Ground-state energy of a 3:2 mixture of point ions with Z = 3 and 4 in 2 dimensions

Classical point ions of the species P and Q, with charges Z = 3 and 4, fill a plane in the proportions 3:2. The pair energy is Z_i Z_j/r. A rigid background of charge density −1 neutralizes them, so a formula unit takes the area 17. Bound E₀, the infimum of the energy per formula unit P₃Q₂ over all periodic arrangements, with any cell.

Bounds are rounded outwards (lower ones down, upper ones up). Gaps and other differences come from the printed bounds.

Write 1/r = ∫ exp(−τr²) dτ/√(πτ). Each Gaussian is nonnegative and so is its transform, so it contributes at least the larger of 0 and ½[17π/τ − 59], from the mean density and ΣZ² = 59, before the background removes the first term. They cross at τ = (17/59)π. Integrating gives Onsager's smearing bound, E₀ ≥ −2 × 59 × √(17/59) ≥ −63.35.

Neutral crystals can coexist as thick slabs, and their energies add. The table gives Ewald energies per particle. It has the pure crystals and the best compounds tried (overall or for this composition), whose free parameters are tuned within a range.
formula | structure type | if unmixed | change | value, at most
P | triangular | – | – | −10.187138
Q | triangular | – | – | −15.684126
PQ₂ | centred honeycomb | −13.851797 | 0.0035 | −13.848318
PQ₂ | double rows (b/a = 5) | −13.851797 | 0.0070 | −13.844821
P₂Q | centred honeycomb | −12.019467 | 0.00081 | −12.018662
P₃Q | centred kagome | −11.561385 | 0.0067 | −11.554671
The lowest combination with the right composition is 3 P + 2 Q, with E ≤ −61.9296.

More generally, replace each pair energy by a smooth h_ij(r) that is no larger. If the matrix of Fourier transforms ĥ_ij(k) is positive semidefinite, the sum of h over all pairs and self-pairs is a sum of squares over k, so keeping k = 0 alone gives E₀ ≥ [Σ n_i n_j ∫(h_ij − v_ij)/17 − Σ n_i h_ii(0)]/2, where n = 3, 2 and v_ij is the true pair energy. A semidefinite program takes h_ij as a Gaussian-smoothed pair energy plus a polynomial in r² times a Gaussian, and interval arithmetic verifies it. Its dual is the relaxed optimum, a set of neighbour shells (uncertified, and counted only above 0.02 neighbours) that no crystal need have. The table has the nearest shell of each kind of pair. Gaps are relative to the size of the upper bound.
method | P around P | Q around P | Q around Q | lower bound | gap | seconds (per Gaussian width)
Gaussians | – | – | – | −63.35 | 2.3% | –
degree 3 | 1.83 at 1.88 | 4.3 at 2.03 | 0.13 at 2.19 | −62.0058 | 0.12% | 0.2
degree 7 | 2.1 at 1.87 | 3.66 at 2.01 | 0.97 at 2.15 | −61.9573 | 0.045% | 0.2
degree 15 | 2.08 at 1.87 | 3.65 at 2.00 | 0.92 at 2.14 | −61.9531 | 0.038% | 0.5
degree 25 | 2.09 at 1.87 | 3.65 at 2.00 | 0.92 at 2.14 | −61.9530 | 0.038% | 0.99
So −61.9530 ≤ E₀ ≤ −61.9296. For comparison, P has 6 P around P at 1.86; Q has 6 Q around Q at 2.15.

Do the species mix? For one species with Z = 1 at density 1, the same method proves an energy ε of at least −1.9605158 per particle. By scaling, a fully separated state, whatever its crystals, has E ≥ Σ n Z^(3/2) ε ≥ −61.9297, and the pure crystals above give E ≤ −61.9296. No trial state here is below −61.9297, so the bounds only show that mixing saves at most 0.0234 per formula unit.